Two electrons on a ring with two barriers

Two electrons (ħ = m = 1) move in the continuum on a ring of circumference 4, with −2 ≤ x ≤ 2, in the potential v(x) = 0.5χ[−1.25, −0.75] + 0.2χ[0.5, 1.5], where χ is 1 on its interval and 0 elsewhere. They have the softened Coulomb repulsion w(r) = 2/√(r² + 1) along the chord r = (4/π)|sin(πΔx/4)|. E is the lowest singlet without flux. What does a flux Φ of half a quantum do?

Bounds, including those on w and one-electron levels, are rounded outwards (lower ones down, upper ones up). Tabulated gaps come from the printed numbers.

The lowest one-electron levels are:
Φ | orbital | free wavenumber | energy to first order in v | certified at least
0 | 1 | 0 | 0 + 0.113 | 0.108
0 | 2, 3 | ±(1/2)π | 1.234 + 0.112 ± 0.088 | 1.257, 1.431
½ | 1, 2 | ±(1/4)π | 0.308 + 0.112 ± 0.016 | 0.402, 0.429
Dropping w gives E ≥ 2 × 0.108 = 0.216, and w ≥ w(4/π) ≥ 1.235 raises that to 1.451.

A preliminary trial state gives E ≤ 1.74. Bazley's inequality w ≥ P[P(w + c)⁻¹P]⁻¹P − c holds for any projection P and shift c > 0. If P keeps the orbital products with energy under the cutoff 1.74 + c, all others stay at or above 1.74, and a finite matrix gives the bound. For the orbitals (1,1) alone, ⟨w⟩ ≈ 1.550 would become 1/0.220535 − 3 ≈ 1.534 at c = 3. The cutoff 4.74 keeps six singlets and gives 1.739. The final trial state's main configurations in the first eight orbitals have these uncertified weights.
orbitals | energy | in that matrix's lowest state | in the final trial state
(1,1) | 2 × 0.108 = 0.216 | 0.9893 | 0.9893
(2,2) | 2 × 1.257 = 2.514 | 0.0064 | 0.0065
(3,3) | 2 × 1.431 = 2.862 | 0.0042 | 0.0042
all others | – | 0.0001 | under 0.0005

Rayleigh–Ritz gives upper bounds, and gaps are relative to w's effect, 1.52.
c | cutoff | states | lower | upper | gap | time
3 | 4.74 | 6 | 1.73946 | 1.73964 | 0.012% | 40 ms
10 | 11.74 | 17 | 1.7395540 | 1.7395619 | 0.00052% | 40 ms
30 | 31.74 | 44 | 1.7395552 | 1.7395598 | 0.00030% | 50 ms
At the fixed cutoff 11.74, c = 0.5 gives 1.7395392, c = 5 gives 1.7395515, c = 10 gives 1.7395540 and c = 11 gives only the omitted states' 11.74 − 11 = 0.74. Altogether 1.7395552 ≤ E ≤ 1.7395598. Even without w, the enclosures of the orbital energies would leave a gap of 4.4×10⁻⁶.

The same method encloses the other states.
state | bound without w | main orbitals and weight | lower | upper | minus E
lowest triplet at Φ = 0 | 1.365 | (1,2), over 99% | 2.7217687 | 2.7217719 | [0.9822089, 0.9822167]
lowest singlet at Φ = ½ | 0.804 | (1,1), 60% | 2.3274620 | 2.3274659 | [0.5879022, 0.5879107]
lowest triplet at Φ = ½ | 0.831 | (1,2), over 99% | 2.1922731 | 2.1922779 | [0.4527133, 0.4527227]
The flux raises the ground state by between 0.4527133 and 0.4527227. The ground state is a singlet at Φ = 0 and a triplet at Φ = ½.

Other repulsions give:
w | ground state at Φ = 0 | at Φ = ½ | shift
0.2/√(r² + 1) | singlet [0.37189, 0.37191] | singlet [0.96589, 0.96590] | [0.59398, 0.59401]
0.5/√(r² + 1) | singlet [0.60287, 0.60288] | triplet [1.17320, 1.17322] | [0.57032, 0.57035]
1/√(r² + 1) | singlet [0.98508, 0.98509] | triplet [1.51344, 1.51345] | [0.52835, 0.52837]
3/√(r² + 1) | singlet [2.48155, 2.48157] | triplet [2.86902, 2.86903] | [0.38745, 0.38748]